How a Zeeman field on C4 polarizes the rest of 3-chloropyrrole

3-Chloropyrrole, C₄H₄ClN, is the planar ring NH–CH–C(Cl)–CH–CH, numbered 1 to 5 in that order, with Cl6 on C3. The ring atoms lie on a circle in the yz plane, with z pointing from its centre to N1 and numbers increasing from +z towards +y, and outside bonds are radial. It has N1–C2 = 1.37, C2–C3 = 1.39, C3–C4 = 1.42, C4–C5 = 1.39, C5–N1 = 1.37, C3–Cl6 = 1.73, N–H = 1.01 and C–H = 1.09 Å. Ĥ is the Coulomb Hamiltonian of 8 π electrons (44 more are frozen) in 6 orbitals: π₁² π₂² π₃² π₄² of Hartree–Fock (RHF) in cc-pVDZ, and the 2 virtual π combinations closest to the STO-3G space. Its rounded integrals define a finite-basis problem, not the continuum one. Energies are in Eh, with totals counted from E(RHF) = −667.744 Eh. The Fock levels are π₁ −0.586 (42% on N1), π₂ −0.483 (75% on Cl6), π₃ −0.347 (39% on C4), π₄ −0.302 (37% on C2), π₅ 0.273 (33% on C2) and π₆ 0.347 (38% on C4). Percentages are uncertified weights of orbitals on atoms and, below, of vectors in excitations i → a of the RHF determinant (only the largest are listed).

ψ is the lowest of 105 ¹A′ states (in Cs), with energy E₀. Let O_b be the π spin S_z on atom b, in Löwdin-orthogonalized projections of the valence STO-3G functions. Adding −εO_a to Ĥ, where a is C4, changes ⟨O_b⟩ by εR_b to first order. Bound R_b, first when b is C2. Bounds are rounded outwards. Widths are taken from the printed bounds; other table entries, intermediate steps and diagnostics use unrounded values.

As an exception, the self-response's ratio to the uncoupled one comes from the printed numbers. Its range is rounded outwards.

R_b = 2⟨f|K⁻¹|g⟩, where K = Ĥ − E₀, and f and g are O_aψ and O_bψ, both triplets. An untimed diagonalization, then verified, supplies ψ and the gap in K ⪰ Δ for each symmetry in which f has a part:
symmetry | states | lowest state | Δ | f consists of | ‖f‖ | ‖g‖ | ⟨f, g⟩
³A′ | 105 | 82% π₄ → π₅ | 0.214 | 56% π₃ → π₆ and 12% π₁ → π₆ | 0.393 | 0.3939 | 0.0104

For any x and y, with residuals r = f − Kx and s = g − Ky, J = ⟨f, y⟩ + ⟨x, s⟩ is off by ⟨r|K⁻¹|s⟩. As ‖2K⁻¹ − 1/Δ‖ ≤ 1/Δ, R_b lies in 2J + (⟨r, s⟩ ± ‖r‖‖s‖)/Δ (Barnsley–Robinson). With x = y = 0 this is (0.01041 ± 0.3930×0.3939)/0.214 ≈ [−0.68, 0.78]. Taking x = f/ω, with f's mean excitation energy ω = 0.298, and y likewise, gives 0.1496 + (0.006154 ± 0.1273×0.1611)/0.214 ≈ [0.08, 0.28]. Later rows make J stationary in larger spaces: the span of O_cψ over all atoms c, or excitations of the determinant. Widths are relative to the uncertified R_b = 0.189.
x and y | dimension | ms | 2J | centre shift | ± | R_b | relative width | R_a
x = y = 0 | 0 | 1 | 0 | 0.049 | 0.723 | [−0.68, 0.78] | 772% | [0.00, 1.45]
x ∝ f, y ∝ g | 1 | 1 | 0.15 | 0.029 | 0.096 | [0.08, 0.28] | 106% | [1.03, 1.19]
span of all O_cψ | 5 | 2 | 0.154 | 0.045 | 0.079 | [0.12, 0.28] | 85% | [1.06, 1.20]
singles | 8 | 1 | 0.181 | 0.062 | 0.36 | [−0.12, 0.61] | 386% | [0.93, 1.65]
up to doubles | 42 | 1 | 0.133 | 0.12 | 0.286 | [−0.04, 0.54] | 307% | [0.98, 1.57]
up to triples | 90 | 2 | 0.18847 | 0.00038 | 0.00084 | [0.1880, 0.1897] | 0.90% | [1.10600, 1.10698]

The 5 vectors made from the correlated ψ give an interval 3.6 times narrower than the 42 excitations of the determinant.

For all atoms, beside the uncertified sum over uncoupled RHF orbitals:
b | bonds from C4 | ⟨f, g⟩ | uncoupled | x ∝ f, y ∝ g | span of all O_cψ | up to triples | first of all the trial spaces to fix the sign
C4 | 0 | 0.1545 | 0.352 | [1.03, 1.19] | [1.06, 1.20] | [1.10600, 1.10698] | x ∝ f, y ∝ g
C3 | 1 | −0.0521 | −0.090 | [−0.45, −0.26] | [−0.43, −0.30] | [−0.3543, −0.3529] | x ∝ f, y ∝ g
C5 | 1 | −0.1029 | −0.214 | [−0.93, −0.74] | [−0.94, −0.77] | [−0.8391, −0.8374] | x ∝ f, y ∝ g
N1 | 2 | −0.0082 | −0.036 | [−0.131, −0.040] | [−0.127, −0.051] | [−0.0889, −0.0877] | x ∝ f, y ∝ g
C2 | 2 | 0.0104 | −0.006 | [0.08, 0.28] | [0.12, 0.28] | [0.1880, 0.1897] | x ∝ f, y ∝ g
Cl6 | 2 | −0.0017 | −0.005 | [−0.023, −0.005] | [−0.021, −0.010] | [−0.01551, −0.01499] | x ∝ f, y ∝ g

Alternation of the sign with the number of bonds provably fails at N1 and Cl6. The uncoupled estimate has the wrong sign at C2. By the best bounds on R_a, the self-response is 3.14 to 3.15 times the uncoupled one.